Two spinless fermions in a box with a barrier, in one dimension

Two spinless fermions (ħ = m = 1) move in the continuum between hard walls at x = ±6, in the potential v(x) = 4χ[−0.25, 0.25], where χ is 1 on its interval and 0 elsewhere. They have the Rydberg-dressed repulsion w(r) = 1/[1 + (r/2)⁶]. E is the lowest level, and E′ the second level.

Bounds, including those on one-particle levels, are rounded outwards (lower ones down, upper ones up). Tabulated gaps come from the printed numbers.

The lowest one-particle levels are:
orbital | free wavenumber | energy to first order in v | certified at least
1 | (1/12)π | 0.0343 + 0.3329 | 0.1231
2 | (1/6)π | 0.1371 + 0.0019 | 0.1386
3 | (1/4)π | 0.3084 + 0.3291 | 0.4928
4 | (1/3)π | 0.5483 + 0.0075 | 0.5546
5 | (5/12)π | 0.8567 + 0.3217 | 1.1102
Dropping w gives E ≥ 0.1231 + 0.1386 = 0.2617.

A preliminary trial state gives E ≤ 0.28. Bazley's inequality w ≥ P[P(w + c)⁻¹P]⁻¹P − c holds for any projection P and shift c > 0. If P keeps the orbital products with energy under the cutoff 0.28 + c, all others stay at or above 0.28, and a finite matrix gives the bound. For the orbitals (1,2) alone, ⟨w⟩ ≈ 0.394 − 0.378 ≈ 0.016 would become 1/3.228 − 0.3 ≈ 0.010 at c = 0.3. The cutoff 0.58 keeps one state and gives 0.271. The final trial state's main configurations in the first eight orbitals have these uncertified weights.
orbitals | energy | in that matrix's lowest state | in the final trial state
(1,2) | 0.1231 + 0.1386 = 0.2617 | 1.0000 | 0.9954
(2,3) | 0.1386 + 0.4928 = 0.6314 | left out | 0.0030
(3,4) | 0.4928 + 0.5546 = 1.0474 | left out | 0.0005
(1,4) | 0.1231 + 0.5546 = 0.6777 | left out | 0.0005
(2,5) | 0.1386 + 1.1102 = 1.2488 | left out | 0.0002
all others | – | under 0.0005 | 0.0004

Rayleigh–Ritz gives upper bounds, and gaps are relative to w's effect, 0.0121.
c | cutoff | states | lower | upper | gap | time
0.3 | 0.58 | 1 | 0.2716 | 0.2776 | 50% | 40 ms
1 | 1.28 | 8 | 0.27344 | 0.27440 | 7.9% | 40 ms
3 | 3.28 | 27 | 0.273768 | 0.273826 | 0.48% | 40 ms
10 | 10.28 | 100 | 0.273780 | 0.273799 | 0.16% | 50 ms
So 0.273780 ≤ E ≤ 0.273799. Even without w, the enclosures of the orbital energies would leave a gap of 2.2×10⁻⁵. The trial state has ⟨w⟩ ≈ 0.00951 and largest natural occupations 0.999, 0.999, 0.001, 0.001.

The same method encloses the other states.
state | bound without w | main orbitals and weight | lower | upper | minus E
second level | 0.6159 | (1,3), 63% | 0.655161 | 0.655220 | [0.381362, 0.381440]
third level | 0.6314 | (2,3), 57% | 0.694385 | 0.694424 | [0.420586, 0.420644]

Other repulsions give:
w | E | E′ − E
0.1/[1 + (r/2)⁶] | [0.26332, 0.26335] | [0.36739, 0.36752]
0.25/[1 + (r/2)⁶] | [0.26541, 0.26544] | [0.37582, 0.37593]
0.5/[1 + (r/2)⁶] | [0.26853, 0.26855] | [0.38004, 0.38014]
1.5/[1 + (r/2)⁶] | [0.27816, 0.27819] | [0.38106, 0.38116]